Onsager's bound for 150 line charges in an anisotropic harmonic trap

150 classical line charges (or point vortices) move in a plane, each of charge q = 1. A pair at distance r has the energy −qq′ ln r, and the trap gives each particle (x² + 16y²)/2. Enclose the lowest energy E₀.

Bounds are rounded outwards (lower ones down, upper ones up). Gaps come from the printed bounds.

Onsager's idea is to smear each charge over a disc of radius a. By Newton's theorem that can only lower the repulsions, and it adds the self-energy q²(1/8 − ½ ln a). The result is a charged fluid, whose energy is convex in its density, so it can't lie below the fluid's equilibrium.

The fluid. A uniform ellipse with charge Q = 150 and semi-axes X, Y has the inner field 2Q(x/X, y/Y)/(X + Y). To cancel the trap it needs X(X + Y) = 300 and Y(X + Y) = 75/4. So (X + Y)² = 1275/4, X = 16.8034 and Y = 1.0502. Its energy is Q²[3/8 − ½ ln((X + Y)/2)] = 22500[3/8 − ¼ ln(1275/16)] = −16189.384.

Smearing also raises a particle's trap energy by (17/8)qa². The two costs are least at a² = (2/17)q, when the disc has the fluid's density, and then total q²(3/8 − ½ ln a). So a = 0.343, and with the unrounded a each particle costs 0.91002. Subtracting 136.503 gives E₀ ≥ −16325.887.

The best of 260 numerical descents gives −16325.887 ≤ E₀ ≤ −16324.978. Smearing adds 4.412 to each of its second moments Σqx², which the table compares with the fluid's.
axis | fluid's edge | farthest particle | fluid's moment | crystal's | smeared crystal's
x | 16.80 | 16.29 | 10588 | 10581 | 10585
y | 1.05 | 0.78 | 41.36 | 37.12 | 41.53

Overlapping discs account for 11.4% of the gap (uncertified, from unrounded values): 241 pairs within 0.69, the closest at 0.56. The rest is the smeared crystal's energy above the fluid's. Relative to Σq² = 150, the gap is 0.61%. Other shapes, each at its best size, do no better:
smearing | lower bound | gap
hollow rings | −16333.13 | 5.4%
Gaussian clouds | −16328.79 | 2.5%